Temple's bound with a proved gap for a 10-site piece of the triangular lattice in the Hubbard model

The sites, with one orbital each, lie on a triangular grid:

   1   2   3   4
 5   6       7   8
   9  10

The 15 nearest-neighbour bonds are 1–2–3–4, 5–6, 7–8, 9–10, 1–5, 1–6, 2–6, 3–7, 4–7, 4–8, 5–9, 6–9 and 6–10. The Hamiltonian is H = −t Σ hᵢⱼ + U Σ nᵢ↑nᵢ↓, where hᵢⱼ = Σσ (c†ᵢσ cⱼσ + h.c.) hops along a bond. Here t = 1 and U = 3, so energies are in units of t.

With four electrons and total spin 0, this finite lattice model has 825 multiplets, with energies E₀ ≤ E₁ ≤ …. We bound E₀ from both sides, using only products of the Hamiltonian with vectors.

Bounds are rounded outwards: lower ones (including Temple's ρ) down, and upper ones (the mean energies) up. Differences and percentages come from the printed numbers.

Temple's inequality says that a state with mean energy m and variance σ² gives E₀ ≥ m − σ²/(ρ − m), provided that m < ρ ≤ E₁. It follows from ⟨(H − E₀)(H − ρ)⟩ ≥ 0. A Ritz value for E₁ is an upper bound, so it can't serve as ρ. But the repulsion is positive, so no level Eⱼ falls as U grows, and at U = 0 all are known. The one-electron levels are −3.2729, −2.6045, −1.1266, −0.3764, 0.2245, 1 (twice), 1.4928, 1.6014 and 2.0618. Listing their occupations from the lowest up, the free singlets begin:

level | occupations | energy
E₀ | 22 | −11.7548
E₁ | 211 | −10.2769
E₂ | 121 | −9.6085
E₃ | 2101 | −9.5267
E₄ | 21001 | −8.9258
E₅ | 1201 | −8.8583

So ρ = −10.277 is valid at U = 3. The trial states are Lanczos vectors grown from the free ground singlet, which has Σ⟨nᵢ↑nᵢ↓⟩ = 0.025 + 0.015 + 0.050 + 2×0.084 + 0.032 + 0.100 + 0.029 + 0.026 + 0.008 = 0.453, and so m ≈ −11.7548 + 3×0.453. The tridiagonal matrix begins with −10.40, −1.24, 1.82, 2.16, −0.82 on its diagonal and 1.76, 2.56, 6.67, 3.80 beside it. Lehmann's bound is Temple's for the vector of the same Krylov space that makes it highest. Widths are shares of the 0.355 that m gains in all.

Lanczos steps | m ≥ E₀ | σ² | ρ − m | Temple | width | Lehmann | width
0 | −10.3959 | 3.11 | 0.1189 | −36.6 | 7381% | −36.6 | 7381%
1 | −10.723 | 0.219 | 0.446 | −11.22 | 140% | −11.19 | 132%
2 | −10.741 | 0.0685 | 0.464 | −10.89 | 42% | −10.86 | 34%
3 | −10.749 | 0.0117 | 0.472 | −10.774 | 7.0% | −10.770 | 5.9%
4 | −10.7505 | 0.00337 | 0.4735 | −10.7577 | 2.0% | −10.7557 | 1.5%
6 | −10.75117 | 0.000826 | 0.47417 | −10.7530 | 0.52% | −10.75202 | 0.24%
8 | −10.75134 | 0.000152 | 0.47434 | −10.75167 | 0.093% | −10.75151 | 0.048%
10 | −10.751362 | 0.000011 | 0.474362 | −10.751386 | 0.0068% | −10.751379 | 0.0048%

Taking E₀ ≈ −10.751362, after one step the upper bound is off by 0.028 and Temple's by 0.47. The inequality allows the admixed states to sit at ρ, 0.474 above E₀, while their typical excitation energy σ²/(m − E₀) is 0.219/0.028 ≈ 7.8. The numerical E₁ ≈ −9.433 in place of ρ would narrow Temple's last bracket by a factor of 2.78. Temple's last bound is −10.751386, and Lehmann's best gives −10.751379 ≤ E₀ ≤ −10.751362. This singlet is nondegenerate, with the next at least 0.474362 higher.